Frustrating spins 1/2 and 1 on a 9-site fragment of the kagome lattice

Sites 1, 2, 4, 7, 8, 9 have spin s = 1/2; sites 3, 5, 6 have spin s = 1. H = Σ J Sᵢ·Sⱼ over 11 bonds:
J = 2 on 7–8
J = 1 on 1–3, 2–3, 3–6, 4–5, 5–6, 5–9, 6–7
J = x on 1–2, 3–5, 4–9
As x rises from 0, bound the first point x* at which the ground state's total spin changes.

Bounds are rounded outwards (lower ones down, upper ones up), and the intercepts and slopes of the states' lines are rounded up. Percentages come from the printed bounds.

Write H = A + xB. For x ≤ 0, Lieb–Mattis applies to the sublattices {1,2,4,6,8,9} and {3,5,7}, of spins 5×1/2 + 1 = 7/2 and 2×1 + 1/2 = 5/2, so S = 1. Let E be the lowest energy with S = 1, and F that of the other 6 sectors. Certified diagonalization (<0.1 s) gives, at x = 0:
S | multiplets | energy ≥ | slope ⟨B⟩ ≤
0 | 43 | −6.957 | 1.016
1 | 102 | −7.521 | 1.208
2 | 105 | −6.160 | 1.343
3 | 69 | −4.301 | 1.411
4 | 30 | −2.027 | 1.487
The 2 sectors left out have energy ≥ 0.999.

Split B into solvable pieces:
  S₁·S₂ ≥ −(1/2)×(1/2 + 1) = −0.75; likewise S₄·S₉
  S₃·S₅ ≥ −1×(1 + 1) = −2
So B ≥ −2×0.75 − 2 = −3.5. By Weyl, F ≥ −6.957 − 3.5x while E's state at x = 0 gives E ≤ −7.52 + 1.208x, so x* ≥ 0.563/4.708 ≥ 0.119.

E and F are concave, so they lie above their chords and below their states' lines ⟨A⟩ + x⟨B⟩. The spin holds while one of E's lines is under F's chords, and has changed once one of F's lines is under E's chords. A coarse scan first finds the spin changed at x = 1.5, so start there.
x = 1.5: E ≥ −7.031 with line −1.78 − 3.499x, and F ≥ −7.437 (S = 0) with line −3.686 − 2.499x.
  −7.52 + 1.208x minus F's chord is −0.563 at 0 and 1.729 at 1.5, so x* ≥ 1.5×0.563/2.292 ≥ 0.36.
  −3.686 − 2.499x minus E's chord is 3.835 at 0 and −0.4035 at 1.5, so x* ≤ 1.5×3.835/4.2385 ≤ 1.36.
x = 1: E ≥ −6.677 with line −6.927 + 0.252x, and F ≥ −6.332 (S = 0) with line −6.434 + 0.104x.
  [0, 1] is safe: at worst, where two of E's lines meet at 0.593/0.956, −6.770 < −6.570.
  −6.927 + 0.252x minus F's chord is −0.343 at 1 and 0.888 at 1.5, so x* ≥ 1 + 0.5×0.343/1.231 ≥ 1.13.
  −3.686 − 2.499x minus E's chord is 0.492 at 1 and −0.4035 at 1.5, so x* ≤ 1 + 0.5×0.492/0.8955 ≤ 1.28.
x = 1.2: E ≥ −6.658 with line −6.584 − 0.061x, and F ≥ −6.687 (S = 0) with line −3.686 − 2.499x.
  −6.584 − 0.061x minus F's chord is −0.313 at 1 and 0.0298 at 1.2, so x* ≥ 1 + 0.2×0.313/0.3428 ≥ 1.1826.
  −3.686 − 2.499x minus E's chord is 0.492 at 1 and −0.0268 at 1.2, so x* ≤ 1 + 0.2×0.492/0.5188 ≤ 1.1897.
x = 1.185: E ≥ −6.657 with line −6.6109 − 0.0387x, and F ≥ −6.6487 (S = 0) with line −3.6861 − 2.4999x.
  [1, 1.185] is safe: at worst, at 1.185, −6.656 < −6.649.
  −6.6109 − 0.0387x minus F's chord is −0.0080595 at 1.185 and 0.02966 at 1.2, so x* ≥ 1.185 + 0.015×0.0080595/0.0377195 ≥ 1.1882.
  −3.6861 − 2.4999x minus E's chord is 0.0085185 at 1.185 and −0.02798 at 1.2, so x* ≤ 1.185 + 0.015×0.0085185/0.0364985 ≤ 1.1886.

So 1.1882 ≤ x* ≤ 1.1886. The width is 0.034% of the lower end, and Weyl's bound reached 10% of that end. To first order in x, S = 0 would cross at (−6.957 + 7.521)/(1.208 − 1.016) ≈ 2.94. Classical spins start to cant near 0.500. Further diagonalization finds a ground state with S = 0 at x = 1.2 and 1.5; S = 1 at x = 2, 3, 5 and 10.